Weighted cluster bounds for the symmetric periodic Anderson model on the dimerized chain at n = 2

Spin-½ electrons move on an infinite one-dimensional lattice with sites A and B in each cell. Each site i also has a second orbital, labelled i′. Each cell's bonds, with the far end's cell offset in brackets, are of two types:
  α (strong): A–B, with t = 1
  β (weak): B–A(1), with t = 0.7
Each site has two bonds.

  H = −Σ_bonds t T_ij + Σ_sites [(U₂/2) q_i′² − v T_ii′],

with T_ij = Σ_σ (c†_iσ c_jσ + h.c.) and q_i = n_i − 1. Here U₂ = 4 and v = 0.5. There are n = 2 electrons per site, or 4 per cell, and e is the ground-state energy per site. How well do clusters of 2 to 4 sites, and stars, bound e from below?

Bounds are rounded outwards (lower ones down, upper ones up), and levels are rounded down unless marked “about”. Unless stated otherwise, gaps and percentages come from the printed numbers.

Single bonds. Sharing each site's terms equally among its bonds writes H as a sum of two-site operators h.
  α, 1 per cell: h = −T_12 − 0.25(T_11′ + T_22′) + (q_1′² + q_2′²). With N = 0 to 8 electrons the lowest levels are 2, 0.75, −0.4490, −1.3665, −2.0671, −1.3665, −0.4490, 0.75 and 2.
  β, 1 per cell: h = −0.7 T_12 − 0.25(T_11′ + T_22′) + (q_1′² + q_2′²). The levels are 2, 1.15 − 0.05√34 ≥ 0.8584, −0.2155, −0.9696, −1.4817, −0.9696, −0.2155, 1.15 − 0.05√34 ≥ 0.8584 and 2.
The minima add, so e ≥ [−2.0671 − 1.4817]/2 = −1.7744.

Stars. Give each site its own terms and half of each of its bonds. Its neighbours then enter through a single orbital 2, with hopping ½√(Σt²).
  Σt² = 1² + 0.7², so h = −√0.3725 T_12 − 0.5 T_11′ + 2 q_1′², with lowest levels 2, −0.1281, −0.9011, −1.3245, −0.9011, −0.1281 and 2 for N = 0 to 6.
So e ≥ 2 × (−1.3245)/2 = −1.3245.

Upper bounds come from trial states. Uncorrelated sites, filled at random so as to minimize just the on-site terms, have energy about −0.4142. A Hartree–Fock state (local spins up to 0.48 per orbital, hardly any net spin) gives e ≤ −1.2149. Matrix-product states of bond dimension 16, 40 and 100 give e ≤ −1.2163, −1.2209 and −1.2212. A gap is the distance from a lower bound to −1.2212, relative to the energy −0.4142 + 1.2212 = 0.8070 gained over the uncorrelated sites.

Anderson's clusters. Averaging a ground state over the lattice's symmetries keeps its energy and gives equivalent terms equal means. All sites are equivalent. So if a cluster operator h has the same total coefficient, for each type of term, as one cell of H, then 2e = ⟨h⟩, which is at least the lowest level λ of h over all sectors of particle number and Sᶻ. Particle–hole symmetry makes a chemical potential unnecessary. A cluster's means refer to the lowest state of h, or to a mixture if there are several. The table gives the lower bound on e when each total is shared equally, and when the shares are optimized. Sites are named by position, so B1 is site B of cell 1.
row | sites | bonds | largest sector | equal weights | optimized | gap | seconds
(a) | A0 B0 A1 | 1α 1β | 400 | −1.3842 | −1.3245 | 13% | 0.9
(b) | A0 B0 A1 B1 | 2α 1β | 4900 | −1.3178 | −1.3099 | 11% | 8

Number the sites as listed, from 1. Row (a) has bonds α 12, β 23. In its certificate, h is the sum over rows of the coefficient times the average of the operators.
operators | equal share | mean at equal shares (uncertified) | optimized coefficient, rounded
T_ii′, total −1:
  T_11′ | 1/3 | 0.50 | −0.01
  T_22′ | 1/3 | 0.30 | −0.99
  T_33′ | 1/3 | 1.07 | 0
q_i′², total 4:
  q_1′² | 1/3 | 0.05 | 0.04
  q_2′² | 1/3 | 0.02 | 3.95
  q_3′² | 1/3 | 0.11 | 0.01
The terms that leave no choice add −T_12 − 0.7 T_23.
With 0, 1, 2, … electrons the lowest levels are about 4.00, −0.20, −1.75, −2.60, −2.637, −2.647, −2.650, −2.647, −2.637, −2.60, −1.75, −0.20, 4.00. The proved minimum gives e ≥ −2.6497/2 ≥ −1.3249. A separate certificate, not shown, has less rounded coefficients, and its own minimum over all particle numbers gives −1.3245. Equal weights let ⟨T_33′⟩ exceed ⟨T_22′⟩ by 0.77, and the optimum brings both to about 0.45.

Reweighting (a) gains 0.0597, or 37% of its gap at equal weights. By the unrounded bounds of separate runs, reweighting only T_ii′ gives 65% of that gain and only q_i′² gives 30%.

The gap 0.1033 of (a) splits among the terms of H by the difference of their uncertified means:
term | coefficient per site | mean in the bound | in the best trial state | part of the gap
T_ii′ | −0.5 | 0.4467 | 0.4340 | 0.006
T_ij on α bonds | −0.5 | 1.5859 | 1.6444 | −0.029
T_ij on β bonds | −0.35 | 1.1147 | 0.7350 | 0.133
q_i′² | 2 | 0.0410 | 0.0376 | −0.007

Result: −1.3099 ≤ e ≤ −1.2212, a gap of 11%. The lower bound comes from row (b), by a separate certificate that is not shown.